Spin conditions in density-matrix bounds: NiSi, (12e, 9o)

The bond length is set to 2.08 Å. H is the Coulomb Hamiltonian of 12 electrons in the 9 natural orbitals of a CASSCF/cc-pVDZ solution, averaged equally over ³B₂ and ¹A₁, with 15 inner orbitals (9 a₁, 3 b₁, 3 b₂) kept full. This finite model is defined by its integrals in double precision, and its lower bounds say nothing about the continuum.

Orbitals (C2v labels; main atomic weights):
1 (a₂): Ni 3dδ
2 (a₁): σ; Si 3p 36%, Ni 4s 35%
3 (a₁): Ni 3dσ
4 (b₁): Ni 3dπ
5 (b₂): π; Ni 3d 80%, Si 3p 19%
6 (a₁): Ni 3dδ
7 (b₂): π*; Si 3p 75%, Ni 3d 20%
8 (b₁): π*; Si 3p 65%, Ni 3d 12%, non-valence 23%
9 (a₁): σ*; Ni 4s 47%, Si 3p 23%, non-valence 23%

The determinant Φ with occupations |222221100⟩ and unpaired spins up lies at −1795.5876 hartree. E is H's lowest triplet eigenvalue, in millihartree (mEh) from there, and −E will be called the correlation energy. How much does each way of imposing the spin tighten the lower bound, and can the bounds order the triplet and the singlet of this H?

Energy bounds are rounded outwards (lower ones down, upper ones up). The gaps and percentages that follow come from the printed numbers.

⟨H⟩ is linear in the one- and two-electron density matrices (the moments), so its minimum under conditions that every state obeys is a lower bound, here certified in interval arithmetic. The minimizing moments are called the optimum. With annihilators a, occupations n = a†a and their total N, ⟨B†B⟩ ≥ 0 for any linear combination B of monomials aa (D), a†a† (Q) or a†a (G). For aaa (T1) or a†aa (T2), the three-electron terms cancel in ⟨B†B + BB†⟩ ≥ 0. T2′ is ⟨B†B + CC†⟩ ≥ 0, where C is of type a†aa and B adds single annihilators to it.

Full CI (858 ³B₂ functions) gives a state Ψ with the leading weights |222221100⟩ 0.843, |222211200⟩ 0.050, |221121111⟩ 0.023, |222021120⟩ 0.015, |222121110⟩ 0.011, |222111210⟩ 0.0092 and occupations 1.998, 1.983, 1.938, 1.891, 1.917, 1.006, 1.083, 0.116, 0.068. Another triplet lies only about 3.6 mEh higher, so an optimum may resemble a mixture of states more than Ψ. Ψ proves E ≤ −152.341 and is numerically exact, so a lower bound's gap to that is its own slack. The lowest singlet (¹A₁, led by |222222000⟩ 0.667, |222212100⟩ 0.114) is at most −169.151, the lowest quintet (⁵B₂, led by |222121110⟩ 0.741, |222111210⟩ 0.143) is at most 4.9 and the lowest septet (⁷B₂, led by |212121111⟩ 0.770, |212111211⟩ 0.151) is at most 321.5.

With only ⟨X(N − 12)⟩ = 0, for X = 1 or a†a, every spin is admitted, so the singlet caps the bound at −169.151. ⟨X(S_z − 1)⟩ = 0 admits every S ≥ 1. ⟨S²⟩ = 2 on spin-averaged moments admits mixtures, such as 2/3 singlet and 1/3 quintet (2/3×0 + 1/3×6 = 2). Those trial states give 2/3×(−169.151) + 1/3×4.9 ≈ −111.1, which is above E, so this mixture does no harm. One can also fix ⟨S²⟩ together with any S_z of the triplet. In the top component, S_z = 1, which is Ψ's and has 7 ↑ and 5 ↓ electrons, ⟨S₋S₊⟩ = 2 − 1×2 = 0, so ⟨XS₊⟩ = 0 as well.

Lower bounds on E, with gaps over the correlation energy (– was not run):
imposed | moments | DQG | DQG+T1 | DQG+T1+T2′ | seconds | ⟨S²⟩ at DQG
no spin | 498 | −196.0 (29%) | −190.6 (25%) | −173.6 (14%) | 0.2/0.5/3.8 | 0.21
S², averaged | 498 | −182.5 (20%) | −174.5 (15%) | −159.48 (4.7%) | 0.2/0.5/3.2 | 2.00
S_z = 1 alone | 1,279 | −166.59 (9.4%) | −160.68 (5.5%) | – | 1.4/3.0 | 2.02
S², S_z = 0 | 1,279 | −181.5 (19%) | −174.2 (14%) | – | 1.7/2.8 | 2.00
S², S_z = 1, S₊ | 1,279 | −166.32 (9.2%) | −160.53 (5.4%) | −153.075 (0.48%) | 1.4/2.5/20 | 2.00

The top component closes 54% of the averaged DQG gap. In a true triplet, the projection theorem gives that component's n↑, n↓ = n/2 ± 1/2 ⟨s·S⟩ for an orbital with occupation n and spin s. At the DQG optima (uncertified):
orbital | n↑, n↓ in Ψ | top component | averaged n | averaged ⟨s·S⟩ | implied n↑, n↓
1 | 0.999, 0.998 | 0.998, 0.921 | 1.921 | 0.075 | 0.998, 0.923
2 | 0.992, 0.991 | 0.983, 0.967 | 1.953 | 0.012 | 0.983, 0.971
3 | 0.973, 0.965 | 0.970, 0.959 | 1.915 | 0.030 | 0.973, 0.943
4 | 0.952, 0.939 | 0.946, 0.929 | 1.841 | 0.052 | 0.947, 0.895
5 | 0.999, 0.918 | 0.998, 0.912 | 1.889 | 0.080 | 0.985, 0.905
6 | 0.989, 0.017 | 0.988, 0.141 | 1.212 | 0.768 | 0.990, 0.222
7 | 0.999, 0.084 | 0.995, 0.078 | 1.041 | 0.965 | 1.003, 0.038
8 | 0.063, 0.054 | 0.082, 0.056 | 0.150 | 0.029 | 0.090, 0.061
9 | 0.034, 0.034 | 0.040, 0.037 | 0.078 | −0.010 | 0.034, 0.044
No triplet has n₇↑ = 1.003.

With S_z = 1 alone, the DQG optimum breaks ⟨XS₊⟩ = 0 for X = a†₇↓a₇↑.
term of XS₊ | Ψ | that optimum
a†₁↑a†₇↓a₇↑a₁↓ | 0.000 | −0.001
a†₂↑a†₇↓a₇↑a₂↓ | 0.000 | 0.001
a†₃↑a†₇↓a₇↑a₃↓ | 0.000 | 0.001
a†₄↑a†₇↓a₇↑a₄↓ | 0.001 | 0.002
a†₅↑a†₇↓a₇↑a₅↓ | 0.000 | 0.000
a†₆↑a†₇↓a₇↑a₆↓ | −0.003 | −0.003
n₇↓ − n₇↑n₇↓ | 0.001 | 0.006
a†₇↓a†₈↑a₈↓a₇↑ | 0.001 | 0.002
a†₇↓a†₉↑a₉↓a₇↑ | 0.000 | −0.001
sum | 0.000 | 0.007

Even in the top component, the DQG optimum violates T1, for example on orbitals 2 [σ], 3 [Ni 3dσ], 4 [Ni 3dπ], 8 [π*] and 9 [σ*]. Take B₁ = a₄↓a₃↑a₂↓ and B₂ = a₉↑a₈↓a₂↓ (braces are anticommutators).
rounded mean of | Ψ | DQG
{B₁†, B₁} = n₂↓n₃↑n₄↓ + (1−n₂↓)(1−n₃↑)(1−n₄↓) = 1 − n₂↓ − n₃↑ − n₄↓ + n₂↓n₃↑ + n₂↓n₄↓ + n₃↑n₄↓ | 0.916 | 0.918
{B₂†, B₂} = n₂↓n₈↓n₉↑ + (1−n₂↓)(1−n₈↓)(1−n₉↑) | 0.012 | −0.002
{B₁†, B₂} = [n₂↓ + (1−n₂↓)]a†₃↑a†₄↓a₉↑a₈↓ = a†₃↑a†₄↓a₉↑a₈↓ | −0.083 | −0.091
The last column's −0.002 for B₂ is already impossible, and the cross term makes it worse. For B = B₁ + 6B₂, ⟨B†B + BB†⟩ = 0.918 − 36×0.002 − 12×0.091 = −0.246, against 0.352 in Ψ. Alone, this 2×2 block gives E ≥ −166.11, closing 1.5% of the gap.

There too, the DQG optimum violates T2, for example on orbitals 2 [σ], 4 [Ni 3dπ] and 9 [σ*]. For B = a†₄↑a₉↑a₂↓, {B†, B} = n₂↓(1−n₄↑)n₉↑ + (1−n₂↓)n₄↑(1−n₉↑) = n₄↑ − n₂↓n₄↑ + n₂↓n₉↑ − n₄↑n₉↑ has the mean 0.013 in Ψ, but −0.008 in that optimum. Alone, this inequality gives E ≥ −166.13, closing 1.4% of the gap.

With averaged moments, the DQG optimum violates T1, for example on orbitals 4 [Ni 3dπ] and 7, 8 [π*]. Take B₁ = a₈↑a₇↑a₄↓ and B₂ = a₈↑a₇↓a₄↑.
rounded mean of | averaged Ψ | DQG
{B₁†, B₁} = n₄↓n₇↑n₈↑ + (1−n₄↓)(1−n₇↑)(1−n₈↑) = 1 − n₄↓ − n₇↑ − n₈↑ + n₄↓n₇↑ + n₄↓n₈↑ + n₇↑n₈↑ | 0.025 | 0.033
{B₂†, B₂} = n₄↑n₇↓n₈↑ + (1−n₄↑)(1−n₇↓)(1−n₈↑) | 0.005 | −0.003
{B₁†, B₂} = [n₈↑ + (1−n₈↑)]a†₄↓a†₇↑a₇↓a₄↑ = a†₄↓a†₇↑a₇↓a₄↑ | 0.002 | 0.019
The last column's −0.003 for B₂ is already impossible, and the cross term makes it worse. For B = B₁ − 2B₂, ⟨B†B + BB†⟩ = 0.033 − 4×0.003 − 4×0.019 = −0.055, against 0.037 in the averaged Ψ.

The singlet is bounded with averaged moments and ⟨S²⟩ = 0. With the top component's bounds and the two trial energies, that encloses its height above the triplet.
conditions | singlet ≥ | at least | at most
DQG | −193.4 | −193.4 − (−152.341) = −41.059 | −169.151 − (−166.32) = −2.831
DQG+T1 | −188.29 | −188.29 − (−152.341) = −35.949 | −169.151 − (−160.53) = −8.621
DQG+T1+T2′ | −173.26 | −173.26 − (−152.341) = −20.919 | −169.151 − (−153.075) = −16.076
DQG proves that the singlet is the lower of the two in these orbitals, and the last rung pins the splitting to a width of 4.843, or 29% of the trial energies' difference.